Diffusion coefficient of Metropolis Kawasaki dynamics of a lattice gas with nearest-neighbour attraction

Each site of an infinite chain is empty (0) or holds a particle (1). Strings of adjacent sites change at these rates:
0100 ⇌ 0010: 1 both ways
0101 ⇌ 0011: 1 forward, 2/5 back
1100 ⇌ 1010: 2/5 forward, 1 back
1101 ⇌ 1011: 1 both ways
The equilibrium is a Markov chain along the line, in which 1 follows 0 with probability 1/6 and 0 follows 1 with probability 2/3. Particles are conserved, so there is no gap: if nothing else is conserved, hydrodynamics predicts that a wave of small wave number k relaxes at the rate Dk². Bound the Green–Kubo coefficient D.

Bounds are rounded outwards (lower ones down, upper ones up). Percentages come from the printed bounds, and the one after “at least” is rounded down.

The density is 1/5, and the particle number's variance per site is χ = (4/25)(7/6)/(5/6) = 28/125. By the Varadhan–Spohn formula, Dχ is the infimum of ΣPc(d + δG)². The sum is over the forward moves, of probability P, rate c and particle displacement d, and δG is the change in any weighted count G of local patterns. G = 0 gives Dχ ≤ (2/27) + (2/135) + (1/27)(2/5) + (1/135) = 1/9, so D ≤ 125/252.

Upper bounds. Let N count a pattern, with * for any site. Scaling one count optimally removes b²/A, where b = ΣPc·d·δG and A = ΣPc·δG². For G = N(1*11) − N(11*1), the flux Pc splits by (d, δG) as (1, −1): 136/10935, (1, 0): 611/7290, (1, 1): 1/81, (1, 2): 11/4374. The distinct gains from a pattern of up to 4 sites that contains no 0, alone or less its mirror image:
G | b | A | D ≤
N(1*11) | 1/405 | 35/2187 | 0.4944
N(1*11) − N(11*1) | 2/405 | 127/3645 | 0.4930

Lower bounds. Take other reversible rates a, of either sign, on the same moves, such that forward minus backward rates in a window equal h(window less its last site) − h(window less its first). Then ΣPa·δG = 0 for every G, and Cauchy–Schwarz gives Dχ ≥ (ΣPad)²/Σ(Pa²/c).
With each rule padded to 4 sites, take a = 4 for 0100→0010, 5 for 0101→0011, 2 for 1100→1010, 3 for 1101→1011. Then h = 4[*1*] − 2[*11] − [1*1] − 2[11*] + 3[111], where brackets test a pattern. So Dχ ≥ (7/15)²/(269/135), and D ≥ 0.4879.
With each rule padded to 6 sites, take a = 29 for 001000→000100, 27 for 001001→000101, 27 for 101000→100100, 25 for 101001→100101, 30 for 001010→000110, 35 for 001011→000111, 25 for 101010→100110, 30 for 101011→100111, 12 for 011000→010100, 10 for 011001→010101, 14 for 111000→110100, 12 for 111001→110101, 20 for 011010→010110, 22 for 011011→010111, 22 for 111010→110110, 24 for 111011→110111. Then h = 29[**1**] − 2[**1*1] − 17[**11*] + 4[**111] + 2[*1**1] − 3[*1*1*] − 7[*1*11] − 17[*11**] + 22[*111*] + 3[*1111] + 2[1**1*] − 2[1*1**] − 3[1*1*1] + 3[1*111] − 7[11*1*] + 3[11*11] + 4[111**] + 3[111*1] + 3[1111*] − 6[11111]. So Dχ ≥ (428/135)²/(37004/405), and D ≥ 0.4911.

Optimizing over all patterns, or all such rates, within a window:
sites | independent choices of a | D ≥ | D ≤ | seconds
2 | – | – | 0.4961 | <0.01
3 | – | – | 0.4961 | <0.01
4 | 2 | 0.4885 | 0.49291 | <0.01
5 | – | – | 0.49259 | 0.01
6 | 4 | 0.4912 | 0.49252 | 0.05
7 | – | – | 0.492499 | 0.2
8 | 10 | 0.49224 | 0.492493 | 0.8
10 | 32 | 0.492410 | – | 2

So 0.492410 ≤ D ≤ 0.492493, a width of 0.017% of the upper bound. The uncorrelated estimate G = 0 is too high by at least 0.71%.